Temple's bound for LiHeH₂⁶⁺ as a piece of the body-centred cubic lattice

Nuclei 1–4, of charges 3, 1, 2, 1, are fixed at (0,0,1), (0,2,1), (1,1,0) and (2,2,1), in units of 1/√3. An electron in ℝ³, at distances r₁, …, r₄ from them, has H = −½Δ − 3/r₁ − 1/r₂ − 2/r₃ − 1/r₄ in atomic units. We enclose its ground energy E from a trial function's mean ⟨H⟩ and variance σ².

Bounds are rounded outwards (lower ones down, upper ones up), and gaps come from the printed numbers. Each basis's ⟨H⟩ and Eckart's numerator are rounded up, and ρ and Eckart's denominator down.

The point group is C₁, and no two sites are equivalent. The distances, which the sums use unrounded, are
site | to 1 | to 2 | to 3 | to 4 | others' charge/distance, summed | ⟨H⟩ in its 1s orbital
1 | 0 | 1.15 | 1 | 1.63 | 3.48 | −7.95
2 | 1.15 | 0 | 1 | 1.15 | 5.46 | −4.68
3 | 1 | 1 | 0 | 1 | 5.00 | −6.73
4 | 1.63 | 1.15 | 1 | 0 | 4.70 | −4.29

If ρ is at most the next level, then ⟨(H−E)(H−ρ)⟩ ≥ 0, so E ≥ ⟨H⟩ − σ²/(ρ − ⟨H⟩) once ⟨H⟩ < ρ. Birman–Schwinger with N Sturmian shells on each of the 4 sites and a bounded tail certifies these floors under the first three levels:
N | lowest | second | third | time
2 | −9.64 | −7.17 | −5.17 | 20 ms
4 | −8.53 | −6.26 | −4.56 | 30 ms
6 | −8.38 | −6.12 | −4.52 | 0.1 s
8 | −8.34 | −6.08 | −4.51 | 0.7 s
9 | −8.322 | −6.066 | −4.507 | 1.7 s
So take ρ = −6.07.

As a first trial function u, add up
3e^(−r₁²) + 10e^(−8r₁²);
e^(−r₃²) + 3e^(−8r₃²).
With T = −½Δ and V = T − H, normalized u has ⟨T⟩ = 3.54, ⟨V⟩ = 11.39, ‖Tu‖² = 47.3, 2⟨Tu,Vu⟩ = 145.3 and ⟨V²⟩ = 183.4. So ⟨H⟩ is in [−7.85, −7.84] and σ² = ‖Hu‖² − ⟨H⟩² ≈ 47.3 − 145.3 + 183.4 − 61.6, from unrounded integrals, is at most 23.9, which gives E ≥ −7.85 − 23.9/1.77 ≥ −21.4.

Now give each site Gaussians with exponents 0.2×2.5ʲ, j = 0–31 for s, 1–10 for p, 1–6 for d and 2–4 for f; the interval integrals take 3.9 s. Temple uses the Ritz vector, and Lehmann's bound is Temple's maximized over the basis, which grows in j or in angular momentum, whichever gives the smaller σ². The split is the percentage of σ² within 0.04 of a site, from 0.04 to 0.4, and beyond 0.4 (uncertified).
basis | size | ⟨H⟩ | σ² ≤ | split | Temple | Lehmann | its gap/(−E)
s, j≤3 | 16 | −7.843 | 17.8 | 36/53/11 | −17.89 | −14.20 | 77%
s, j≤6 | 28 | −8.191 | 13.7 | 82/14/4 | −14.66 | −11.51 | 40%
s, j≤10 | 44 | −8.203 | 3.33 | 78/8/14 | −9.77 | −9.38 | 14%
s, j≤15 | 64 | −8.203 | 0.985 | 28/24/48 | −8.67 | −8.63 | 5.2%
sp, j≤15 | 184 | −8.288 | 0.310 | 85/4/11 | −8.43 | −8.40 | 1.4%
sp, j≤20 | 204 | −8.2889 | 0.0770 | 38/18/44 | −8.324 | −8.320 | 0.38%
spd, j≤20 | 324 | −8.2911 | 0.0293 | 91/3/6 | −8.305 | −8.303 | 0.14%
spd, j≤25 | 344 | −8.29110 | 0.00529 | 52/15/33 | −8.2935 | −8.2933 | 0.027%
spd, j≤31 | 368 | −8.29110 | 0.00279 | 9/29/62 | −8.2924 | −8.2922 | 0.013%
spdf, j≤31 | 452 | −8.291156 | 0.000635 | 30/26/44 | −8.29145 | −8.29139 | 0.0028%
In the last row Temple's bound is 0.000635/2.22 ≈ 0.00029 under ⟨H⟩, and beats the Sturmian floor −8.322.

Raising the top exponent from 1.8×10⁷ to 1.8×10⁹ divides σ² by 5.5 and lifts Temple's bound by 0.012, while the unrounded ⟨H⟩ moves by less than 10⁻⁹. A missing cusp costs variance in proportion to (charge × ψ)² at the site. The best ψ has |ψ| = 2.6 at {1}, |ψ| = 0.26 at {2}, |ψ| = 0.86 at {3} and |ψ| = 0.11 at {4}, which, counting every site, predicts shares of 95%, <1%, 5% and <1%; within 0.04 of the sites, the row spd, j≤20 has 95%, <1%, 5% and <1%. In the row s, j≤6, Lehmann's vector cuts Temple's error, measured from −8.291156, 2.0-fold although only 68% of it is the wanted state; 28% is the last row's second Ritz state, at −6.04.

Leaving out some of the 452 functions moves the two unrounded bounds as follows:
left out | ⟨H⟩ rises by | Lehmann falls by
j>10 | 5.0×10⁻⁵ | 0.54
exponents up to 0.5 | 0.00011 | 0.00041
p | 0.0083 | 0.042
d | 0.0017 | 0.013
f | 5.2×10⁻⁵ | 0.00078
those on {1} | 0.50 | 0.26
those on {2} | 0.0012 | 0.0098
those on {3} | 0.037 | 0.026
those on {4} | 0.00026 | 0.0015

With ρ = −7.17 from N = 2, Temple's last gap would be 0.00057 in place of 0.00029. Lehmann's method with two levels under ρ = −4.51 gives E ≥ −8.29130. Its floor for the second level, with the second Ritz value, puts that level in [−6.03757, −6.03740], which is [2.25358, 2.25390] above E. By Eckart's inequality, at most (⟨H⟩ − E)/(ρ − E) ≤ 0.00015/2.22 ≤ 6.8×10⁻⁵ of the last Ritz vector's squared norm lies outside the true state. Altogether −8.2913 ≤ E ≤ −8.291156.